Lower bounds from smaller clusters, for a biexciton with hole masses 5 and 1 and electron mass 10

Four point charges move in continuous three-dimensional space, with H = Σ pᵢ²/2mᵢ + Σᵢ<ⱼ qᵢqⱼ/rᵢⱼ and ħ = 1. Particles 1 to 4 have charges −1, −1, +1, +1 and masses 10, 10, 5, 1. E is the bottom of the spectrum, at zero total momentum, with identical particles symmetric in space. Labels such as 13 name groups of particles. Bound E by splitting H.

Bounds are rounded outwards (lower ones down, upper ones up). Gaps, and percentages of them, come from the printed numbers.

If H is split into pieces, E is at least the sum of their ground energies. An attraction −g/r with kinetic energy νk²/2, where the momentum k is conjugate to the separation, has the ground energy −g²/(2ν). An isolated pair has ν = 1/mᵢ + 1/mⱼ:
attracting pairs | g | ν | energy alone
13, 23 | 1 | 0.3 | −5/3
14, 24 | 1 | 1.1 | −5/11

Drop the repulsions (12, 34) and divide each particle's kinetic energy equally among its attractions. Rounded down, the pairs get ν₁₃ = ν₂₃ = 0.15; ν₁₄ = ν₂₄ = 0.55, so E ≥ −½[2 × 1/0.15 + 2 × 1/0.55] ≥ −8.4849. Better, particle 1 gives all to 13; 2 gives all to 23; 3 gives 0.5 to 13 and 0.5 to 23; 4 gives 0.5 to 14 and 0.5 to 24. Then ν₁₃ = ν₂₃ = 0.2; ν₁₄ = ν₂₄ = 0.5, and E ≥ −½[2 × 1/0.2 + 2 × 1/0.5] = −7.0000.

At zero total momentum p₁ can be eliminated, and any combination Σcₙpₙ with cⱼ − cᵢ = 1 (and c₁ = 0) is conjugate to the separation of i and j. A semidefinite program picks
k₁₃ = 0.6p₂ + p₃ + 0.39p₄, ν₁₃ = 0.253
k₁₄ = 0.11p₂ + 0.07p₃ + p₄, ν₁₄ = 0.584
k₂₃ = −0.6p₂ + 0.4p₃ − 0.21p₄, ν₂₃ = 0.253
k₂₄ = −0.11p₂ − 0.04p₃ + 0.89p₄, ν₂₄ = 0.584
To three decimals, Σνk² is 0.196p₂² + 0.297p₃² + 1.096p₄² + 0.196p₂·p₃ + 0.196p₂·p₄ + 0.195p₃·p₄, and twice the kinetic energy is 0.2p₂² + 0.3p₃² + 1.1p₄² + 0.2p₂·p₃ + 0.2p₂·p₄ + 0.2p₃·p₄. Unrounded, the latter minus the former is positive semidefinite. So E ≥ −½[2 × 1/0.253 + 2 × 1/0.584] ≥ −5.6649.

A triple can also keep part of a repulsion. Each takes a positive part of the kinetic form, which fixes its three ν (rounded here, with their shares of the isolated values; the rest of each is spent in triples that lack that pair). Its energy is at least inf (hφ)/φ for its Hamiltonian h and any φ > 0 (Barta). Here log φ is a polynomial of 255 terms in compactified distances, and Bernstein expansions verify the infimum. With optimized shares:
134 (and likewise 234): potential −0.28/r₁₃ − 0.62/r₁₄ + 0.5/r₃₄, with ν₁₃ = 0.09057 (30%), ν₁₄ = 0.40412 (37%), ν₃₄ = 0.18936 (16%). Its pair 14 alone would have −0.4756, and the triple is above −0.47846.
123: potential −0.72/r₁₃ − 0.72/r₂₃ + 0.83/r₁₂, with ν₁₃ = 0.2080 (69%), ν₂₃ = 0.2080 (69%), ν₁₂ = 0.0298 (15%). Its pair 13 alone would have −1.246, and the triple is above −1.25637.
124: potential −0.38/r₁₄ − 0.38/r₂₄ + 0.17/r₁₂, with ν₁₄ = 0.5107 (46%), ν₂₄ = 0.5107 (46%), ν₁₂ < 0.0001. Its pair 14 alone would have −0.1414, and the triple is above −0.28441.
So E ≥ −2 × 0.47846 − 1.25637 − 0.28441 ≥ −2.4977.

Alternatively, keep all six forces. At each distance R of its nuclei, a hydrogen molecule's electrons lie above the clamped curve W(R), which includes 1/R and is bounded below separately. Let −ε(s) be the resulting lower bound on the nuclear motion sk²/2 + W, so that ε(0) = 1.1746. Reversing all charges, let 3 and 4 play the molecule's electrons, with an inverse mass of at least a = 0.2, and keep only the relative motion of 1 and 2, whose inverse masses, rounded down, add up to ν = 0.2. Scaling gives s = ν/a ≥ 1, and E ≥ −ε/a = −1.0118/0.2 ≥ −5.0590. Better, give a share θ of the whole potential to this molecule, with a = 0.2, and the rest to a second, of opposite charges, in which 1 and 2 play the electrons, with inverse mass b = 0.096. What is left lets the nuclei vibrate with s = (0.2 − 2b)/a ≥ 0.04 and (1.2 − 2a)/b ≥ 8.3. So E ≥ −1.1181θ²/a − 1.0118(1 − θ)²/b, whose maximum, near θ = 0.653, is at least −3.6529. The value ε = 1.0118 isn't set by the well, but is all that is proved about W beyond R = 170.

From above, 200 correlated Gaussians give E ≤ −2.2248, in ball arithmetic. Relative to that energy:
pieces | E ≥ | gap | seconds
pairs, equal shares | −8.4849 | 281% | –
pairs, tuned shares | −7.0000 | 215% | –
pairs, mixed momenta | −5.6649 | 155% | 0.02
triples | −2.4977 | 12% | 71
one hydrogen molecule | −5.0590 | 127% | –
two hydrogen molecules | −3.6529 | 64% | –
Thus −2.4977 ≤ E ≤ −2.2248, from the row for triples. Triples close 92% of the gap that pairs leave.

The rest is uncertified. The triples' own trial energies add up to −2.4746, so up to about 8.5% of their gap comes from bounding them, and the rest from the splitting. With the repulsions dropped, the best triples would give about −5.46. In the Gaussian state the repulsion is 1.15 (12) and 0.721 (34), or 54% of the pairs' gap of 3.4401. Each triple's mean in that state exceeds its bound. The last column is the loss, relative to |E|, of the best splitting without that triple and its copies.
triple | mean | excess, over all copies | loss without it
134 (×2) | −0.39623 | 0.16446 | 35%
123 | −1.21769 | 0.03868 | 67%
124 | −0.21467 | 0.06974 | 6.8%

The relaxations' optimal ⟨1/r⟩, beside the Gaussian state's:
pairs | coupling | pairs' optimum | triples' optimum | Gaussians
12 | +1 | dropped | 0.75 | 1.15
13, 23 | −1 | 3.95 | 2.2 | 2.34
14, 24 | −1 | 1.71 | 0.90 | 0.824
34 | +1 | dropped | 0.42 | 0.721